Example 1. Bounds on the energy as C1–H6 changes: isoxazole, in the valence orbitals of 6-31G

Isoxazole (C₃H₃NO, SMILES c1cnoc1, with its heavy atoms numbered from the left). Its nuclei are fixed at these points, in Å:
C1 −1.176 −0.024 0
C2 −0.271 −1.11 0
N 0.961 −0.685 0
O 0.919 0.664 0
C5 −0.354 1.063 0
H6 −2.245 −0.053 0
H7 −0.482 −2.159 0
H8 −0.538 2.119 0
We keep 26 electrons in 23 localized RHF/6-31G valence orbitals, freeze 10 core electrons and leave out everything beyond the span of the intrinsic atomic orbitals (built on a minimal ANO-RCC basis). They are 13 filled and 10 empty valence. We vary C1–H6, and find the orbitals anew at each point.

At each point H is the Hamiltonian in those orbitals, defined by its integrals rounded to doubles, and E₀ is its lowest singlet energy, in this finite basis and not the continuum. Energies are in millihartree, measured from −244.46142 hartree. Hartree–Fock means the solution that our iterations reach, which need not be the lowest. Bounds are proved, rounding errors included, and other numbers are only computed. The bounds are rounded outwards, and the windows between them come from the printed numbers. A solve can stop short of its optimum, usually by under 0.1 millihartree, so two solves of the same program can differ slightly.

A lower bound L comes from a semidefinite program that writes H − L as a sum of squares, plus terms that vanish at this electron number and spin. The P, Q and G conditions supply the squares O†O in which O is a sum of terms a_p a_q (P), of terms a†_p a†_q (Q), or of terms a†_p a_q and a constant (G). The T2′ condition supplies (C + u)†(C + u) + (C + v)(C + v)†, whose three-body parts cancel. Here C is a sum of cubic terms a†_p a_q a_r, and u and v are sums of single annihilators. The T1 condition supplies C†C + CC† with C a sum of terms a_p a_q a_r. For a singlet, T1 and T2′ each split by the spin of C, into a doublet and a quartet part. The quartet part of T2′ has no u or v, so it is plain T2. The dual program minimizes the energy over one- and two-electron density matrices that give the vanishing terms a zero mean and no allowed square a negative one. No real state need have these relaxed density matrices. A square's mean is a quadratic form in its coefficients, so each condition says that this form's matrix has no negative eigenvalue. To write it, we normal-order the terms with respect to Hartree–Fock, and count distinct products of spin-orbital operators as orthonormal.

In the tables of lower bounds, each row adds its own conditions to P, Q and G. T2′ there means its doublet part. Some rows restrict the index triples pqr of C, but not u and v. Occupied means filled in Hartree–Fock. Before the bound comes the lowest eigenvalue of the added matrix at the relaxed density matrices of P, Q and G, in thousandths. A negative eigenvalue is a violation, and any above −0.05 is shown as 0. The charge is the net charge of H6, from intrinsic atomic orbitals (built on a minimal ANO-RCC basis), with each outer orbital counted on its own atom.

Upper bounds come from selected-CI trial states of up to about a million determinants. For each state we try two or more choices of orbitals and starting point, suggested by a rough solve with the whole T2′ doublet, and keep the most promising. The number in brackets after each upper bound is the state's second-order perturbation correction, which estimates how far the bound is from the truth, unless the search has missed a lower state. Where a second-order correction has too many terms to sum, we estimate it from a random sample of them. After the rough solve, each solve starts near the trial state's density matrices or from an earlier solution, so a relaxed value that hardly affects the lower bound can stay too close to the trial state's.

To gauge the correlation, we look at some of the strongest pair excitations, which move both electrons of a filled orbital i to an empty one a. Each couples to Hartree–Fock by K = (ia|ia) and lies Δ above it, so mixing in that one alone changes the energy by Δ/2 − √(Δ²/4 + K²). We also test some standard approximations, for the same H, against the bounds, and round them towards the bounds. The Hartree–Fock and coupled-cluster equations have several solutions, and we give the ones that our iterations reach. Our Hartree–Fock solution need not be the lowest, and the approximations' errors depend on it. A leading U means that the method starts from unrestricted Hartree–Fock. Such a method mixes spins, so it may describe a lower state of another spin. We seek an unrestricted Hartree–Fock solution from ten random starts, go on with the most promising, and give it wherever it converges to more than 0.1 below the restricted one. We discard a search that doesn't converge, even if it has already gone far lower.

At 1.07 Å.
Hartree–Fock gives 0.0.
Pair excitations: π(C2–N) → π*(C2–N) has K = 136 and Δ = 783, which give −22.9; σ(N–O) → σ*(N–O) has K = 201 and Δ = 2129, which give −18.8.
Approximations: MP2 −270.4, CCSD −313.0, CCSD(T) −320.5.
The trial state has the natural occupations …, 1.94, 1.92, 0.10, 0.06, … and the charge 0.14, and gives E₀ ≤ −319.6 (−2.5).
conditions | T2′ triples | lowest eigenvalue | E₀ ≥ | window | relaxed charge
P, Q and G alone | 0 | – | −442.0 | 122.4 | 0.14
T1 | – | −15.6 | −392.9 | 73.3 | 0.14
T2 quartet | – | −15.3 | −393.4 | 73.8 | 0.14
T2′ with a repeated index | 1541 | −13.6 | −418.8 | 99.2 | 0.14
T2′ with p occupied | 6877 | −37.4 | −358.7 | 39.1 | 0.14
T2′ with at least one index occupied | 11167 | −45.8 | −329.7 | 10.1 | 0.14
T2′ in full | 12167 | −53.6 | −326.9 | 7.3 | 0.14
Too high: MP2 by at least 49.2 and CCSD by at least 6.6. Between the bounds or within 0.1 of them: CCSD(T).

At 1.25 Å, where the nuclei that differ from the full geometry above are at H6 −2.426 −0.058 0.
Hartree–Fock gives 19.2.
Pair excitations: π(C2–N) → π*(C2–N) has K = 136 and Δ = 782, which give −23.0; σ(N–O) → σ*(N–O) has K = 201 and Δ = 2128, which give −18.8.
Approximations: MP2 −255.9, CCSD −300.2, CCSD(T) −307.9.
The trial state has the natural occupations …, 1.94, 1.92, 0.10, 0.06, … and the charge 0.12, and gives E₀ ≤ −306.9 (−2.7).
conditions | T2′ triples | lowest eigenvalue | E₀ ≥ | window | relaxed charge
P, Q and G alone | 0 | – | −431.7 | 124.8 | 0.12
T1 | – | −16.3 | −381.8 | 74.9 | 0.11
T2 quartet | – | −15.8 | −382.5 | 75.6 | 0.11
T2′ with a repeated index | 1541 | −15.7 | −408.2 | 101.3 | 0.11
T2′ with p occupied | 6877 | −39.0 | −346.8 | 39.9 | 0.12
T2′ with at least one index occupied | 11167 | −47.7 | −317.4 | 10.5 | 0.12
T2′ in full | 12167 | −56.2 | −314.5 | 7.6 | 0.12
Too high: MP2 by at least 51.0 and CCSD by at least 6.7. Between the bounds or within 0.1 of them: CCSD(T).

At 1.45 Å, where the nuclei that differ from the full geometry above are at H6 −2.625 −0.064 0.
Hartree–Fock gives 60.0.
Pair excitations: σ(C1–H6) → σ*(C1–H6) has K = 163 and Δ = 1050, which give −24.7; π(C2–N) → π*(C2–N) has K = 136 and Δ = 782, which give −23.0.
Approximations: MP2 −220.5, CCSD −267.4, CCSD(T) −275.4.
The trial state has the natural occupations …, 1.94, 1.92, 0.10, 0.06, … and the charge 0.09, and gives E₀ ≤ −274.2 (−2.8).
conditions | T2′ triples | lowest eigenvalue | E₀ ≥ | window | relaxed charge
P, Q and G alone | 0 | – | −401.4 | 127.2 | 0.09
T1 | – | −17.6 | −351.3 | 77.1 | 0.09
T2 quartet | – | −16.7 | −352.2 | 78.0 | 0.09
T2′ with a repeated index | 1541 | −17.1 | −378.2 | 104.0 | 0.09
T2′ with p occupied | 6877 | −40.6 | −316.0 | 41.8 | 0.09
T2′ with at least one index occupied | 11167 | −49.4 | −285.4 | 11.2 | 0.09
T2′ in full | 12167 | −58.8 | −282.3 | 8.1 | 0.09
Too high: MP2 by at least 53.7 and CCSD by at least 6.8. Between the bounds or within 0.1 of them: CCSD(T).

At 1.70 Å, where the nuclei that differ from the full geometry above are at H6 −2.875 −0.07 0.
Hartree–Fock gives 116.1, and unrestricted 114.2 with ⟨S²⟩ = 0.35.
Pair excitations: σ(C1–H6) → σ*(C1–H6) has K = 166 and Δ = 761, which give −34.6; π(C2–N) → π*(C2–N) has K = 136 and Δ = 782, which give −23.0.
Approximations: MP2 −172.0, CCSD −223.1, CCSD(T) −231.6, UMP2 −149.6, UCCSD −222.1, UCCSD(T) −231.1.
The trial state has the natural occupations …, 1.92, 1.90, 0.10, 0.10, … and the charge 0.06, and gives E₀ ≤ −230.1 (−3.2).
conditions | T2′ triples | lowest eigenvalue | E₀ ≥ | window | relaxed charge
P, Q and G alone | 0 | – | −360.8 | 130.7 | 0.05
T1 | – | −19.1 | −310.1 | 80.0 | 0.05
T2 quartet | – | −18.0 | −311.7 | 81.6 | 0.05
T2′ with a repeated index | 1541 | −16.4 | −337.8 | 107.7 | 0.05
T2′ with p occupied | 6877 | −42.7 | −276.0 | 45.9 | 0.05
T2′ with at least one index occupied | 11167 | −51.2 | −242.3 | 12.2 | 0.06
T2′ in full | 12167 | −60.8 | −238.9 | 8.8 | 0.06
Too high: MP2 by at least 58.1, CCSD by at least 7.0, UMP2 by at least 80.5 and UCCSD by at least 8.0. Between the bounds or within 0.1 of them: CCSD(T) and UCCSD(T).

At 2.05 Å, where the nuclei that differ from the full geometry above are at H6 −3.226 −0.08 0.
Hartree–Fock gives 187.3, and unrestricted 154.8 with ⟨S²⟩ = 0.95.
Pair excitations: σ(C1–H6) → σ*(C1–H6) has K = 172 and Δ = 511, which give −52.5; π(C2–N) → π*(C2–N) has K = 136 and Δ = 782, which give −23.0.
Approximations: MP2 −113.3, CCSD −172.5, CCSD(T) −182.2, UMP2 −86.3, UCCSD −169.1, UCCSD(T) −179.4.
The trial state has the natural occupations …, 1.92, 1.80, 0.21, 0.10, … and the charge 0.03, and gives E₀ ≤ −180.3 (−3.7).
conditions | T2′ triples | lowest eigenvalue | E₀ ≥ | window | relaxed charge
P, Q and G alone | 0 | – | −317.2 | 136.9 | 0.01
T1 | – | −20.3 | −264.2 | 83.9 | 0.02
T2 quartet | – | −20.9 | −267.0 | 86.7 | 0.01
T2′ with a repeated index | 1541 | −15.1 | −293.5 | 113.2 | 0.01
T2′ with p occupied | 6877 | −44.0 | −233.7 | 53.4 | 0.01
T2′ with at least one index occupied | 11167 | −59.6 | −193.8 | 13.5 | 0.02
T2′ in full | 12167 | −69.8 | −190.1 | 9.8 | 0.03
Too high: MP2 by at least 67.0, CCSD by at least 7.8, UMP2 by at least 94.0, UCCSD by at least 11.2 and UCCSD(T) by at least 0.9. Between the bounds or within 0.1 of them: CCSD(T).

At 2.50 Å, where the nuclei that differ from the full geometry above are at H6 −3.675 −0.091 0.
Hartree–Fock gives 259.0, and unrestricted 172.4 with ⟨S²⟩ = 1.21.
Pair excitations: σ(C1–H6) → σ*(C1–H6) has K = 183 and Δ = 331, which give −81.2; π(C2–N) → π*(C2–N) has K = 136 and Δ = 782, which give −23.0.
Approximations: MP2 −61.7, CCSD −133.0, CCSD(T) −145.2, UMP2 −62.6, UCCSD −129.7, UCCSD(T) −139.8.
The trial state has the natural occupations …, 1.91, 1.60, 0.40, 0.10, … and the charge 0.00, and gives E₀ ≤ −142.3 (−4.1).
conditions | T2′ triples | lowest eigenvalue | E₀ ≥ | window | relaxed charge
P, Q and G alone | 0 | – | −285.0 | 142.7 | −0.02
T1 | – | −24.9 | −229.9 | 87.6 | −0.01
T2 quartet | – | −25.2 | −233.7 | 91.4 | −0.01
T2′ with a repeated index | 1541 | −17.2 | −260.4 | 118.1 | −0.01
T2′ with p occupied | 6877 | −43.1 | −202.9 | 60.6 | −0.01
T2′ with at least one index occupied | 11167 | −64.1 | −157.4 | 15.1 | 0.00
T2′ in full | 12167 | −74.5 | −153.2 | 10.9 | 0.00
Too high: MP2 by at least 80.6, CCSD by at least 9.3, UMP2 by at least 79.7, UCCSD by at least 12.6 and UCCSD(T) by at least 2.5. Between the bounds or within 0.1 of them: CCSD(T).

The best bounds put the energy relative to 1.07 Å in these intervals.
point | at least | at most
1.25 Å | 5.1 | 20.0
1.45 Å | 37.3 | 52.7
1.70 Å | 80.7 | 96.8
2.05 Å | 129.5 | 146.6
2.50 Å | 166.4 | 184.6
They prove that 1.07 Å is the lowest of these points.

Example 2. Bounds on the energy as the angle out of plane at C changes: guanidine with the three bonds at C in one plane, in the valence orbitals of 6-31G

The definitions and methods carry over from above, with every symbol now referring to this example.

Guanidine (CH₅N₃, SMILES NC(N)=N, with its heavy atoms numbered from the left), with the three bonds at C in one plane. Its nuclei are fixed at these points, in Å:
N1 0.073 −0.826 1.026
C 0.001 0.117 0.011
N3 −0.085 −0.424 −1.255
N4 0.009 1.376 0.147
H5 −0.17 −0.496 1.947
H6 −0.283 −1.745 0.815
H7 0.392 −1.3 −1.393
H8 0.085 0.259 −1.977
H9 −0.004 1.695 1.11
We keep 24 electrons in 21 localized RHF/6-31G valence orbitals, freeze 8 core electrons and leave out everything beyond the span of the intrinsic atomic orbitals (built on a minimal ANO-RCC basis). They are 12 filled and 9 empty valence. We vary the angle out of plane at C, and find the orbitals anew at each point.

Energies are in millihartree, measured from −204.02771 hartree.

In the tables of lower bounds, each row adds its own conditions to P, Q and G. Before the bound comes the lowest eigenvalue of the added matrix at the relaxed density matrices of P, Q and G (in the last row, of T1 and the T2 quartet at those of T2′), in thousandths.

Our Hartree–Fock solution need not be the lowest, and the approximations' errors depend on it.

At 0°.
Hartree–Fock gives 0.0.
Pair excitations: π(C–N4) → π*(C–N4) has K = 130 and Δ = 887, which give −18.7; σ(N4–H9) → σ*(N4–H9) has K = 173 and Δ = 1871, which give −15.9.
Approximations: MP2 −199.6, CCSD −240.2, CCSD(T) −244.2.
The trial state has the natural occupations …, 1.97, 1.95, 0.07, 0.03, …, and gives E₀ ≤ −244.4 (−0.58).
conditions | T2′ triples | lowest eigenvalue | E₀ ≥ | window
P, Q and G alone | 0 | – | −323.1 | 78.7
T1 | – | −11.0 | −287.9 | 43.5
T2 quartet | – | −9.9 | −286.3 | 41.9
T2′ with p empty and q and r occupied, or the reverse | 2268 | −22.5 | −281.1 | 36.7
T2′ with q and r occupied | 3024 | −23.6 | −283.8 | 39.4
T2′ with at least two indices occupied | 5616 | −29.5 | −264.8 | 20.4
T2′ in full | 9261 | −38.2 | −247.2 | 2.8
T2′, T1 and the T2 quartet | – | 0 | −247.2 | 2.8
Too high: MP2 by at least 44.8, CCSD by at least 4.2 and CCSD(T) by at least 0.2.

At 8°, where the nuclei that differ from the full geometry above are at N3 0.179 −0.44 −1.238; N4 0.29 1.342 0.148; H7 0.639 −1.338 −1.258; H8 0.537 0.223 −1.908; H9 0.273 1.673 1.107.
Hartree–Fock gives 14.0.
Pair excitations: π(C–N4) → π*(C–N4) has K = 133 and Δ = 874, which give −19.8; σ(N4–H9) → σ*(N4–H9) has K = 173 and Δ = 1868, which give −15.9.
Approximations: MP2 −186.4, CCSD −227.4, CCSD(T) −231.4.
The trial state has the natural occupations …, 1.97, 1.95, 0.07, 0.03, …, and gives E₀ ≤ −231.6 (−0.62).
conditions | T2′ triples | lowest eigenvalue | E₀ ≥ | window
P, Q and G alone | 0 | – | −311.5 | 79.9
T1 | – | −11.1 | −275.5 | 43.9
T2 quartet | – | −10.0 | −273.9 | 42.3
T2′ with p empty and q and r occupied, or the reverse | 2268 | −22.8 | −268.8 | 37.2
T2′ with q and r occupied | 3024 | −23.9 | −271.5 | 39.9
T2′ with at least two indices occupied | 5616 | −29.8 | −252.4 | 20.8
T2′ in full | 9261 | −38.6 | −234.5 | 2.9
T2′, T1 and the T2 quartet | – | 0 | −234.5 | 2.9
Too high: MP2 by at least 45.2, CCSD by at least 4.2 and CCSD(T) by at least 0.2.

At 16°, where the nuclei that differ from the full geometry above are at N3 0.438 −0.488 −1.149; N4 0.548 1.244 0.196; H7 0.854 −1.4 −1.041; H8 0.966 0.14 −1.734; H9 0.52 1.573 1.154.
Hartree–Fock gives 60.4.
Pair excitations: π(C–N4) → π*(C–N4) has K = 143 and Δ = 826, which give −24.1; σ(N4–H9) → σ*(N4–H9) has K = 174 and Δ = 1870, which give −16.1.
Approximations: MP2 −142.7, CCSD −185.3, CCSD(T) −189.3.
The trial state has the natural occupations …, 1.97, 1.93, 0.09, 0.03, …, and gives E₀ ≤ −189.5 (−0.67).
conditions | T2′ triples | lowest eigenvalue | E₀ ≥ | window
P, Q and G alone | 0 | – | −272.3 | 82.8
T1 | – | −11.7 | −234.4 | 44.9
T2 quartet | – | −10.1 | −233.2 | 43.7
T2′ with p empty and q and r occupied, or the reverse | 2268 | −23.4 | −228.7 | 39.2
T2′ with q and r occupied | 3024 | −24.7 | −231.0 | 41.5
T2′ with at least two indices occupied | 5616 | −30.3 | −211.5 | 22.0
T2′ in full | 9261 | −39.2 | −192.6 | 3.1
T2′, T1 and the T2 quartet | – | 0 | −192.6 | 3.1
Too high: MP2 by at least 46.8, CCSD by at least 4.2 and CCSD(T) by at least 0.2.

At 24°, where the nuclei that differ from the full geometry above are at N3 0.657 −0.56 −0.995; N4 0.769 1.087 0.281; H7 0.995 −1.48 −0.759; H8 1.331 0.018 −1.472; H9 0.726 1.403 1.243.
Hartree–Fock gives 148.7, and unrestricted 139.5 with ⟨S²⟩ = 0.45.
Pair excitations: π(C–N4) → π*(C–N4) has K = 159 and Δ = 731, which give −33.1; σ(N4–H9) → σ*(N4–H9) has K = 175 and Δ = 1870, which give −16.2.
Approximations: MP2 −59.7, CCSD −105.8, CCSD(T) −109.7, UMP2 −37.3, UCCSD −105.7, UCCSD(T) −109.2.
The trial state has the natural occupations …, 1.97, 1.89, 0.12, 0.03, …, and gives E₀ ≤ −110.0 (−0.80).
conditions | T2′ triples | lowest eigenvalue | E₀ ≥ | window
P, Q and G alone | 0 | – | −197.1 | 87.1
T1 | – | −14.2 | −157.1 | 47.1
T2 quartet | – | −10.7 | −156.2 | 46.2
T2′ with p empty and q and r occupied, or the reverse | 2268 | −23.9 | −153.9 | 43.9
T2′ with q and r occupied | 3024 | −25.6 | −154.5 | 44.5
T2′ with at least two indices occupied | 5616 | −31.4 | −134.1 | 24.1
T2′ in full | 9261 | −40.8 | −113.5 | 3.5
T2′, T1 and the T2 quartet | – | 0 | −113.5 | 3.5
Too high: MP2 by at least 50.3, CCSD by at least 4.2, CCSD(T) by at least 0.3, UMP2 by at least 72.7, UCCSD by at least 4.3 and UCCSD(T) by at least 0.8.

At 32°, where the nuclei that differ from the full geometry above are at N3 0.822 −0.653 −0.786; N4 0.937 0.878 0.395; H7 1.05 −1.569 −0.43; H8 1.614 −0.136 −1.136; H9 0.871 1.169 1.364.
Hartree–Fock gives 297.4, and unrestricted 261.1 with ⟨S²⟩ = 0.74.
Pair excitations: π(C–N4) → π*(C–N4) has K = 178 and Δ = 604, which give −48.6; σ(N4–H9) → σ*(N4–H9) has K = 175 and Δ = 1890, which give −16.1.
Approximations: MP2 81.6, CCSD 29.2, CCSD(T) 25.1, UMP2 96.7, UCCSD 30.0, UCCSD(T) 26.1.
The trial state has the natural occupations …, 1.97, 1.81, 0.20, 0.03, …, and gives E₀ ≤ 24.5 (−0.95).
conditions | T2′ triples | lowest eigenvalue | E₀ ≥ | window
P, Q and G alone | 0 | – | −70.0 | 94.5
T1 | – | −22.8 | −27.1 | 51.6
T2 quartet | – | −12.7 | −26.7 | 51.2
T2′ with p empty and q and r occupied, or the reverse | 2268 | −24.3 | −32.9 | 57.4
T2′ with q and r occupied | 3024 | −27.5 | −26.8 | 51.3
T2′ with at least two indices occupied | 5616 | −33.8 | −3.6 | 28.1
T2′ in full | 9261 | −44.3 | 20.6 | 3.9
T2′, T1 and the T2 quartet | – | 0 | 20.6 | 3.9
Too high: MP2 by at least 57.1, CCSD by at least 4.7, CCSD(T) by at least 0.6, UMP2 by at least 72.2, UCCSD by at least 5.5 and UCCSD(T) by at least 1.6.

At 40°, where the nuclei that differ from the full geometry above are at N3 0.924 −0.751 −0.533; N4 1.034 0.636 0.529; H7 1.017 −1.643 −0.071; H8 1.802 −0.299 −0.741; H9 0.929 0.897 1.503.
Hartree–Fock gives 517.6, and unrestricted 488.8 with ⟨S²⟩ = 0.84.
Pair excitations: sp(C) − sp(N4) → π*(C–N4) has K = 120 and Δ = 781, which give −18.0; σ(N4–H9) → σ*(N4–H9) has K = 174 and Δ = 1924, which give −15.6.
Approximations: MP2 307.9, CCSD 255.1, CCSD(T) 246.9, UMP2 318.1, UCCSD 253.0, UCCSD(T) 249.1.
The trial state has the natural occupations …, 1.96, 1.85, 0.18, 0.03, …, and gives E₀ ≤ 247.4 (−1.6).
conditions | T2′ triples | lowest eigenvalue | E₀ ≥ | window
P, Q and G alone | 0 | – | 127.3 | 120.1
T1 | – | −34.1 | 179.6 | 67.8
T2 quartet | – | −20.7 | 179.8 | 67.6
T2′ with p empty and q and r occupied, or the reverse | 2268 | −26.1 | 157.2 | 90.2
T2′ with q and r occupied | 3024 | −33.0 | 171.2 | 76.2
T2′ with at least two indices occupied | 5616 | −40.4 | 200.8 | 46.6
T2′ in full | 9261 | −54.1 | 240.7 | 6.7
T2′, T1 and the T2 quartet | – | −1.7 | 240.8 | 6.6
Too high: MP2 by at least 60.5, CCSD by at least 7.7, UMP2 by at least 70.7, UCCSD by at least 5.6 and UCCSD(T) by at least 1.7. Between the bounds or within 0.1 of them: CCSD(T).

The best bounds put the energy relative to 0° in these intervals.
point | at least | at most
8° | 9.9 | 15.6
16° | 51.8 | 57.7
24° | 130.9 | 137.2
32° | 265.0 | 271.7
40° | 485.2 | 494.6
They prove that 0° is the lowest of these points.